Lehmann's and Ritz's bounds from two functions for a hindered plane rotor

(a) A plane rotor has H = −d²/dθ² + V with V = −(1/10) cos θ − (1/2) cos 3θ, on 2π-periodic functions and in units of its rotational constant. E₀ < E₁ < … are its levels among states even in θ. Enclose E₀ and E₁ with 2 × 2 matrices.
(b) As in (a), with V = −(1/5) cos θ − (1/2) cos 3θ.
(c) As in (a), with V = −cos θ − (1/2) cos 3θ.

Bounds, including those on roots, are rounded outwards (lower ones down, upper ones up). Percentage gaps come from the rounded numbers as printed.

(a) With c = cos θ ∈ [−1, 1], V = 7c/5 − 2c³.

Without V, level n is n². Since
  V + 3/5 = −2c³ + 7c/5 + 3/5 = (1 − c)[2(c + 1/2)² + 1/10] ≥ 0
min–max gives E₂ ≥ 4 − 3/5 = 17/5.

Put K = H − 17/5, and take χ₁ = 1 and χ₂ = c. Then Kχ₁ = −2c³ + 7c/5 − 17/5 and Kχ₂ = −2c⁴ + 7c²/5 − 12c/5. Averaging over the normalized measure, ⟨cⁿ⁺²⟩/⟨cⁿ⟩ = (n + 1)/(n + 2) and odd moments vanish, so ⟨c²⟩ = 1/2, ⟨c⁴⟩ = 3/8, ⟨c⁶⟩ = 5/16 and ⟨c⁸⟩ = 35/128. Then
  A₁₁ = (χ₁, Kχ₁) = ⟨−2c³ + 7c/5 − 17/5⟩ = −17/5
  A₁₂ = (χ₁, Kχ₂) = ⟨−2c⁴ + 7c²/5 − 12c/5⟩ = −3/4 + 7/10 = −1/20
  A₂₂ = (χ₂, Kχ₂) = ⟨−2c⁵ + 7c³/5 − 12c²/5⟩ = −6/5
  B₁₁ = (Kχ₁, Kχ₁) = ⟨4c⁶ − 28c⁴/5 + 68c³/5 + 49c²/25 − 238c/25 + 289/25⟩ = 5/4 − 21/10 + 49/50 + 289/25 = 1169/100
  B₁₂ = (Kχ₁, Kχ₂) = ⟨4c⁷ − 28c⁵/5 + 58c⁴/5 + 49c³/25 − 203c²/25 + 204c/25⟩ = 87/20 − 203/50 = 29/100
  B₂₂ = (Kχ₂, Kχ₂) = ⟨4c⁸ − 28c⁶/5 + 48c⁵/5 + 49c⁴/25 − 168c³/25 + 144c²/25⟩ = 35/32 − 7/4 + 147/200 + 72/25 = 2367/800
and the overlaps are S = [[1, 0], [0, 1/2]]. A is negative definite, with determinant 1631/400.

Write E = 17/5 − s. Ritz's det(A + sS) = 0 is 200s² − 1160s + 1631 = 0, with roots of at least 3.404 and 2.395. Lehmann's det(B + sA) = 0 is 65240s² − 384940s + 552059 = 0, with roots of at most 3.442 and 2.459. The latter is Ritz's method for 1/K on the vectors Kχ, and gives lower bounds on E₀ and E₁, since K has no third negative level.

So −0.042 ≤ E₀ ≤ −0.004 and 0.941 ≤ E₁ ≤ 1.005, gaps of 3.8% and 6.5% of the numerical spacing. The uncertified numerical values are −0.0189 and 0.9712.

(b) With c = cos θ ∈ [−1, 1], V = 13c/10 − 2c³.

Without V, level n is n². Since
  V + 7/10 = −2c³ + 13c/10 + 7/10 = (1 − c)[2(c + 1/2)² + 1/5] ≥ 0
min–max gives E₂ ≥ 4 − 7/10 = 33/10.

Put K = H − 33/10, and take χ₁ = 1 and χ₂ = c. Then Kχ₁ = −2c³ + 13c/10 − 33/10 and Kχ₂ = −2c⁴ + 13c²/10 − 23c/10. Averaging over the normalized measure, ⟨cⁿ⁺²⟩/⟨cⁿ⟩ = (n + 1)/(n + 2) and odd moments vanish, so ⟨c²⟩ = 1/2, ⟨c⁴⟩ = 3/8, ⟨c⁶⟩ = 5/16 and ⟨c⁸⟩ = 35/128. Then
  A₁₁ = (χ₁, Kχ₁) = ⟨−2c³ + 13c/10 − 33/10⟩ = −33/10
  A₁₂ = (χ₁, Kχ₂) = ⟨−2c⁴ + 13c²/10 − 23c/10⟩ = −3/4 + 13/20 = −1/10
  A₂₂ = (χ₂, Kχ₂) = ⟨−2c⁵ + 13c³/10 − 23c²/10⟩ = −23/20
  B₁₁ = (Kχ₁, Kχ₁) = ⟨4c⁶ − 26c⁴/5 + 66c³/5 + 169c²/100 − 429c/50 + 1089/100⟩ = 5/4 − 39/20 + 169/200 + 1089/100 = 2207/200
  B₁₂ = (Kχ₁, Kχ₂) = ⟨4c⁷ − 26c⁵/5 + 56c⁴/5 + 169c³/100 − 182c²/25 + 759c/100⟩ = 21/5 − 91/25 = 14/25
  B₂₂ = (Kχ₂, Kχ₂) = ⟨4c⁸ − 26c⁶/5 + 46c⁵/5 + 169c⁴/100 − 299c³/50 + 529c²/100⟩ = 35/32 − 13/8 + 507/800 + 529/200 = 1099/400
and the overlaps are S = [[1, 0], [0, 1/2]]. A is negative definite, with determinant 757/200.

Write E = 33/10 − s. Ritz's det(A + sS) = 0 is 100s² − 560s + 757 = 0, with roots of at least 3.319 and 2.28. Lehmann's det(B + sA) = 0 is 60560s² − 346320s + 480081 = 0, with roots of at most 3.358 and 2.362.

So −0.058 ≤ E₀ ≤ −0.019 and 0.938 ≤ E₁ ≤ 1.020, gaps of 3.9% and 8.1% of the numerical spacing. The uncertified numerical values are −0.0340 and 0.9756.

(c) With c = cos θ ∈ [−1, 1], V = c/2 − 2c³.

Without V, level n is n². Since
  V + 3/2 = −2c³ + c/2 + 3/2 = (1 − c)[2(c + 1/2)² + 1] ≥ 0
min–max gives E₂ ≥ 4 − 3/2 = 5/2.

Put K = H − 5/2, and take χ₁ = 1 and χ₂ = c. Then Kχ₁ = −2c³ + c/2 − 5/2 and Kχ₂ = −2c⁴ + c²/2 − 3c/2. Averaging over the normalized measure, ⟨cⁿ⁺²⟩/⟨cⁿ⟩ = (n + 1)/(n + 2) and odd moments vanish, so ⟨c²⟩ = 1/2, ⟨c⁴⟩ = 3/8, ⟨c⁶⟩ = 5/16 and ⟨c⁸⟩ = 35/128. Then
  A₁₁ = (χ₁, Kχ₁) = ⟨−2c³ + c/2 − 5/2⟩ = −5/2
  A₁₂ = (χ₁, Kχ₂) = ⟨−2c⁴ + c²/2 − 3c/2⟩ = −3/4 + 1/4 = −1/2
  A₂₂ = (χ₂, Kχ₂) = ⟨−2c⁵ + c³/2 − 3c²/2⟩ = −3/4
  B₁₁ = (Kχ₁, Kχ₁) = ⟨4c⁶ − 2c⁴ + 10c³ + c²/4 − 5c/2 + 25/4⟩ = 5/4 − 3/4 + 1/8 + 25/4 = 55/8
  B₁₂ = (Kχ₁, Kχ₂) = ⟨4c⁷ − 2c⁵ + 8c⁴ + c³/4 − 2c² + 15c/4⟩ = 3 − 1 = 2
  B₂₂ = (Kχ₂, Kχ₂) = ⟨4c⁸ − 2c⁶ + 6c⁵ + c⁴/4 − 3c³/2 + 9c²/4⟩ = 35/32 − 5/8 + 3/32 + 9/8 = 27/16
and the overlaps are S = [[1, 0], [0, 1/2]]. A is negative definite, with determinant 13/8.

Write E = 5/2 − s. Ritz's det(A + sS) = 0 is 4s² − 16s + 13 = 0, with roots of at least 2.866 and 1.133. Lehmann's det(B + sA) = 0 is 208s² − 944s + 973 = 0, with roots of at most 2.956 and 1.583.

So −0.456 ≤ E₀ ≤ −0.366 and 0.917 ≤ E₁ ≤ 1.367, gaps of 5.6% and 28% of the numerical spacing. The uncertified numerical values are −0.4090 and 1.2076.